A one-dimensional cluster ABC with contact forces

The real line holds one particle A of mass 1, one particle B of mass 4 and one particle C of mass 1. H = Σpᵢ²/2mᵢ + Σgᵢⱼδ(xᵢ − xⱼ) over three pairs (ħ = 1), where g(AB) = −1, g(AC) = 0 and g(BC) = −2. Is ABC stable, and where is the bottom E of its spectrum?

Decimal bounds, including those on the margin of stability, are rounded outwards (lower ones down, upper ones up). Percentages come from the printed bounds.

A pair of reduced mass μ has the cusp exp(−κ|x|), with κ = −μg: κ(AB) = 1 × 4/5 = 4/5, κ(AC) = 0 × 1/2 = 0 and κ(BC) = 2 × 4/5 = 8/5. So AB is bound at −½ × 4/5 × 1 = −2/5 and BC is bound at −½ × 8/5 × 2 = −8/5.

Hall–Post: the internal kinetic energy is the sum of the pairs' relative ones with weights (mᵢ + mⱼ)/6, and each weight divides that pair's energy. That gives E ≥ −(2/5)/(5/6) − (8/5)/(5/6) = −12/5 = −2.4000.

Barta: E is at least the least Hψ/ψ of any positive ψ. The product ψ of the three cusps cancels every δ, and decays in each gap at the rate a = Σκ of the pairs spanning it. With vᵢ = −∂ᵢ ln ψ/mᵢ, the three orderings up to reflection have
ordering | a | v | Hψ/ψ = −Σ½mv² | probability
ABC | 4/5, 8/5 | −4/5, −1/5, 8/5 | −8/25 − 2/25 − 32/25 = −42/25 | 1/2
ACB | 4/5, 12/5 | −4/5, −8/5, 3/5 | −8/25 − 32/25 − 18/25 = −58/25 | 1/3
BAC | 12/5, 8/5 | −3/5, 4/5, 8/5 | −18/25 − 8/25 − 32/25 = −58/25 | 1/6
The least value, in ACB and BAC, proves E ≥ −58/25 = −2.3200. The probabilities go as 1/Πa, and averaging gives E ≤ −2.

The v need not be a gradient. Squaring ∂ᵢ + mᵢvᵢ proves E ≥ −max Σ½mv² whenever the separation speeds of two neighbours, before and after their exchange, add up to at least −2g: 2 for AB, 0 for AC and 4 for BC. The optimum rounds to this, with v reversed and negated in mirror images.
ordering | v | Σ½mv²
ABC | −0.89, −0.21, 1.75 | 2.0155
ACB | −0.76, −1.48, 0.56 | 2.0112
BAC | −0.56, 0.76, 1.48 | 2.0112
In ABC, for instance, AB has 0.68 + 1.32 = 2 with BAC and BC has 1.96 + 2.04 = 4 with ACB. Hence E ≥ −2.0155.

For an upper bound, let the rate in a gap depend freely on the two groups that it separates: a = 0.84 for A–BC, 2.3 for B–AC and 1.7 for C–AB.
ordering | probability | v | Σ½mv² | contacts Σga
ABC | 0.4752 | −0.84, −0.215, 1.7 | 1.890 | −0.84 − 3.4 = −4.24
ACB | 0.3512 | −0.84, −1.46, 0.575 | 2.080 | −4.6
BAC | 0.1736 | −0.575, 0.6, 1.7 | 2.286 | −2.3
The unrounded entries give E ≤ −2.0041, and sums of 3, 8 and 24 such functions give −2.0067, −2.0082 and −2.0085 (0.42 s).

Against E ≤ −2.0085, relative gaps are 19% for Hall–Post, 16% for Barta and 0.23% for the unrounded v, whose bound is −2.0132 (7 ms). Uncertified, the optimum's multipliers (and the trial state) give probability 0.459 (0.474) to ABC, 0.358 (0.349) to ACB and 0.183 (0.177) to BAC, while ⟨δ⟩ is 0.82 (0.81) for AB, 0.54 (0.56) for AC and 1.60 (1.60) for BC.

Thresholds are −8/5 for A + BC, −2/5 for C + AB and 0 for B + AC. So ABC is stable, by at least 0.4085 and at most 0.4132, against A + BC.